A one-dimensional complex A₃B with contact forces

The real line holds three bosons A of mass 4 and charge −1 and one particle B of mass 3 and charge 6. H = Σpᵢ²/2mᵢ + Σgᵢⱼδ(xᵢ − xⱼ) over six pairs (ħ = 1), with the charges' products g(AA) = 1 and g(AB) = −6. Is A₃B stable, and where is the bottom E of its spectrum?

Decimal bounds, including those on the margin of stability, are rounded outwards (lower ones down, upper ones up). Percentages come from the printed bounds.

A pair of reduced mass μ has the cusp exp(−κ|x|), with κ = −μg: κ(AA) = −1 × 2 = −2 and κ(AB) = 6 × 12/7 = 72/7. So AB is bound at −½ × 72/7 × 6 = −216/7.

Hall–Post: the internal kinetic energy is the sum of the pairs' relative ones with weights (mᵢ + mⱼ)/15, and each weight divides that pair's energy. Dropping the AA repulsion leaves E ≥ −3 × (216/7)/(7/15) = −9720/49 ≥ −198.3674.

Barta: E is at least the least Hψ/ψ of any positive ψ. The product ψ of the six cusps cancels every δ, and decays in each gap at the rate a = Σκ of the pairs spanning it. With vᵢ = −∂ᵢ ln ψ/mᵢ, the two orderings up to reflection have
ordering | a | v | Hψ/ψ = −Σ½mv² | probability
AAAB | 44/7, 116/7, 216/7 | −11/7, −18/7, −25/7, 72/7 | −242/49 − 648/49 − 1250/49 − 7776/49 = −9916/49 | 11/65
AABA | 44/7, 116/7, 44/7 | −11/7, −18/7, 24/7, 11/7 | −242/49 − 648/49 − 864/49 − 242/49 = −1996/49 | 54/65
The least value, in AAAB, proves E ≥ −9916/49 ≥ −202.3674. The probabilities go as 1/Πa, and averaging gives E ≤ −6196/91 ≤ −68.0879.

The v need not be a gradient. Squaring ∂ᵢ + mᵢvᵢ proves E ≥ −max Σ½mv² whenever the separation speeds of two neighbours, before and after their exchange, add up to at least −2g: −2 for AA and 12 for AB. The optimum rounds to this, with v reversed and negated in mirror images.
ordering | v | Σ½mv²
AAAB | −0.73, −1.73, −2.73, 6.9 | 93.3724
AABA | −2.7, −3.7, 2.3, 4.67 | 93.5128
In AABA, for instance, AA has 2 × (−1) = −2, AB has 6 + 6 = 12 with ABAA and BA has 2.37 + 9.63 = 12 with AAAB. Hence E ≥ −93.5128.

For an upper bound, let the rate in a gap depend freely on the two groups that it separates: a = 11.3 for A–A₂B, 25.4 for B–A₃ and 20.2 for A₂–AB.
ordering | probability | v | Σ½mv² | contacts Σga
AAAB | 0.3079 | −2.825, −2.225, −1.3, 127/15 | 136.8 | 11.3 + 20.2 − 152.4 = −120.9
AABA | 0.6921 | −2.825, −2.225, 89/30, 2.825 | 55.03 | 11.3 − 121.2 − 67.8 = −177.7
The unrounded entries give E ≤ −80.0166, and sums of 3, 8 and 24 such functions, with identical particles told apart and then symmetrized, give −82.7539, −83.4842 and −83.7326 (0.77 s).

Against E ≤ −83.7326, relative gaps are 137% for Hall–Post, 142% for Barta and 12% for the unrounded v, whose bound is −93.4462 (4 ms). Dropping the AA repulsion lowers that to −108.336. Uncertified, the optimum's multipliers (and the trial state) give probability 0.526 (0.642) to AABA and 0.474 (0.358) to AAAB, while ⟨δ⟩ is 3.90 (5.44) for AA and 11.03 (10.22) for AB.

The same bound on the fragments gives thresholds of at least −62.9197 for A + A₂B, −216/7 for A₂ + AB and 0 for B + A₃. So A₃B is stable, by at least 20.8129, or about 25% of |E|.